Counting the bound states of the well 1/(1 + r)⁶

In the continuum in three dimensions, H = −∇² + V(r) (ħ = 1, mass ½), with V(r) = −4000/(1 + r)⁶. For E = 0, −300 and −800, limit the number N(ℓ) of levels below E with angular momentum ℓ, and the total Σ(2ℓ + 1)N(ℓ).

Limits and their constants are rounded outwards to the digits shown (lower ones down, upper ones up), before being turned into whole counts. The tables' limits and the percentages come from the printed numbers.

In t = ln r, N(ℓ) counts the levels of −d²/dt² − q below −λ², where λ = ℓ + ½ and q = r²(E − V). At E = 0, q = 4000r²/(1 + r)⁶, which peaks at r ≈ 0.50. As q ≤ 87.8 ≤ 9.5², only ℓ ≤ 8 can count (Hardy). Each nodal interval needs its own share of ∫q₊^p dt, where q₊ = max(q, 0) (Bargmann for p = 1, otherwise Glaser–Martin–Grosse–Thirring):
∫q₊ dt = 200, times 1/2, gives N ≤ 100.0/λ
∫q₊² dt = 400000/33 ≈ 12121, times 3/16, gives N ≤ 2273/λ³
∫q₊⁴ dt ≈ 6.5264×10⁷, times 945/8192, gives N ≤ 7529000/λ⁷
∫√q₊ dt = 10√10 ≈ 31.623, times 2/π, gives N ≤ 20.14, as V is monotonic (Calogero–Cohn)
Solvable wells in t, with y ∝ r^b, give both limits. Pöschl and Teller's c + Ay/(1 + y)² has ⌈(√(A + b²/4) − 2√(λ² − c))/b − ½⌉ levels. A negative count means none. Interval arithmetic proves:
(a) Aimed at ℓ = 6, y = (r/0.47)^(3/2) allows q ≥ −15.04 + 400y/(1 + y)², so N ≥ ⌈12.842 − 4√(λ² + 15.04)/3⌉.
(b) Aimed at ℓ = 0, y = (r/0.43)^(3/2) allows q ≥ −7.13 + 324y/(1 + y)², so N ≥ ⌈11.510 − 4√(λ² + 7.13)/3⌉.
(c) Aimed at ℓ = 6, y = (r/0.48)² allows q ≤ 13.2 + 324y/(1 + y)², so N ≤ ⌈8.514 − √(λ² − 13.2)⌉ for λ² > 13.2.
(d) Aimed at ℓ = 0, y = (r/0.41)² allows q ≤ 0.03 + 600y/(1 + y)², so N ≤ ⌈11.758 − √(λ² − 0.03)⌉.
The table has the three integral limits that depend on λ, which are to be rounded down, and the lettered ones, which are to be rounded up. Then come the range that all the limits prove, Calogero and Cohn's included, and the true N from a validated node count.
ℓ | p=1 | p=2 | p=4 | (a) | (b) | (c) | (d) | proved | N
0 | 200 | 18200 | 964000000 | 7.62 | 7.88 | none | 11.29 | 8–12 | 10
1 | 66.7 | 674 | 441000 | 7.29 | 7.42 | none | 10.27 | 8–11 | 9
2 | 40.0 | 146 | 12400 | 6.68 | 6.63 | none | 9.27 | 7–10 | 8
3 | 28.6 | 53.1 | 1180 | 5.87 | 5.64 | none | 8.27 | 6–9 | 7
4 | 22.3 | 24.95 | 202 | 4.92 | 4.53 | 5.86 | 7.27 | 5–6 | 6
5 | 18.2 | 13.7 | 49.5 | 3.86 | 3.35 | 4.39 | 6.27 | 4–5 | 5
6 | 15.4 | 8.28 | 15.4 | 2.74 | 2.14 | 3.13 | 5.27 | 3–4 | 3
7 | 13.4 | 5.39 | 5.65 | 1.58 | 0.89 | 1.96 | 4.27 | 2 | 2
8 | 11.8 | 3.71 | 2.35 | 0.38 | −0.37 | 0.83 | 3.26 | 1 | 1
The total, 321, is bracketed by 8 + 24 + 35 + 42 + 45 + 44 + 39 + 30 + 17 = 284 and 12 + 33 + 50 + 63 + 54 + 55 + 52 + 30 + 17 = 366. For ℓ ≤ 8, Bargmann alone allows 1767, and all the integrals 856. Numerically, as λ rises from ½, N drops at λ ≈ 0.717, 1.793, 2.796, 3.753, 4.674, 5.570, 6.443, 7.299, 8.140 and 8.968. These have Σλ ≈ 50.153 and Σλ³ ≈ 2272.7, which are 50% and 99.99% of their Lieb–Thirring limits, 100.0 and 2273.

At E = −300, q = 100r²(40/(1 + r)⁶ − 3), which peaks at r ≈ 0.28 and vanishes at 0.540. As q ≤ 47.8 ≤ 7.5², only ℓ ≤ 6 can count. The integrals are about 70.827, 2371.8, 3828300 and 14.9696, so N ≤ 35.42/λ, 444.8/λ³, 441700/λ⁷ and 9.53.
Morse's c + A(2y − y²) has ⌈(√A − √(λ² − c))/|b| − ½⌉ levels.
(a) Aimed at ℓ = 4, y = r/0.28 allows q ≥ −20.42 + 67(2y − y²), so N ≥ ⌈7.685 − √(λ² + 20.42)⌉.
(b) Aimed at ℓ = 0, y = (r/0.3)^(5/4) allows q ≥ −3.19 + 49(2y − y²), so N ≥ ⌈5.100 − 4√(λ² + 3.19)/5⌉.
(c) Aimed at ℓ = 4, y = (r/0.26)³ allows q ≤ 12.15 + 156y/(1 + y)², so N ≤ ⌈3.694 − 2√(λ² − 12.15)/3⌉ for λ² > 12.15.
(d) Aimed at ℓ = 0, y = (r/0.25)² allows q ≤ 0.05 + 200y/(1 + y)², so N ≤ ⌈6.589 − √(λ² − 0.05)⌉.
ℓ | p=1 | p=2 | p=4 | (a) | (b) | (c) | (d) | proved | N
0 | 70.9 | 3560 | 56600000 | 3.13 | 3.61 | none | 6.15 | 4–7 | 5
1 | 23.7 | 132 | 25900 | 2.92 | 3.23 | none | 5.11 | 4–6 | 4
2 | 14.2 | 28.5 | 724 | 2.52 | 2.64 | none | 4.10 | 3–5 | 3
3 | 10.2 | 10.4 | 68.7 | 1.96 | 1.95 | 3.49 | 3.10 | 2–4 | 3
4 | 7.88 | 4.89 | 11.9 | 1.30 | 1.22 | 1.80 | 2.10 | 2 | 2
5 | 6.44 | 2.68 | 2.91 | 0.56 | 0.47 | 0.86 | 1.10 | 1 | 1
6 | 5.45 | 1.62 | 0.91 | −0.24 | −0.30 | 0.04 | 0.10 | 0 | 0
The total, 82, is bracketed by 4 + 12 + 15 + 14 + 18 + 11 = 74 and 7 + 18 + 25 + 28 + 18 + 11 = 107.

At E = −800, q = 800r²(5/(1 + r)⁶ − 1), which peaks at r ≈ 0.18 and vanishes at 0.308. As q ≤ 22.09 ≤ 5.5², only ℓ ≤ 4 can count. The integrals are about 29.368, 448.01, 153040 and 9.3159, so N ≤ 14.69/λ, 84.01/λ³, 17660/λ⁷ and 5.94.
(a) Aimed at ℓ = 3, y = (r/0.18)^(5/4) allows q ≥ −5.11 + 27(2y − y²), so N ≥ ⌈3.656 − 4√(λ² + 5.11)/5⌉.
(b) Aimed at ℓ = 0, y = (r/0.19)^(3/2) allows q ≥ −0.32 + 21(2y − y²), so N ≥ ⌈2.555 − 2√(λ² + 0.32)/3⌉.
(c) Aimed at ℓ = 3, y = (r/0.17)³ allows q ≤ 4.86 + 72y/(1 + y)², so N ≤ ⌈2.373 − 2√(λ² − 4.86)/3⌉ for λ² > 4.86.
(d) Aimed at ℓ = 0, y = (r/0.13)^(5/2) allows q ≤ 0.12 + 120y/(1 + y)², so N ≤ ⌈3.911 − 4√(λ² − 0.12)/5⌉.
ℓ | p=1 | p=2 | p=4 | (a) | (b) | (c) | (d) | proved | N
0 | 29.4 | 673 | 2270000 | 1.80 | 2.05 | none | 3.63 | 3–4 | 3
1 | 9.80 | 24.9 | 1040 | 1.48 | 1.48 | none | 2.75 | 2–3 | 2
2 | 5.88 | 5.38 | 28.94 | 0.95 | 0.84 | 1.59 | 1.94 | 1–2 | 2
3 | 4.20 | 1.96 | 2.75 | 0.32 | 0.19 | 0.57 | 1.13 | 1 | 1
4 | 3.27 | 0.93 | 0.48 | −0.38 | −0.47 | −0.24 | 0.33 | 0 | 0
The total, 26, is bracketed by 3 + 6 + 5 + 7 = 21 and 4 + 9 + 10 + 7 = 30.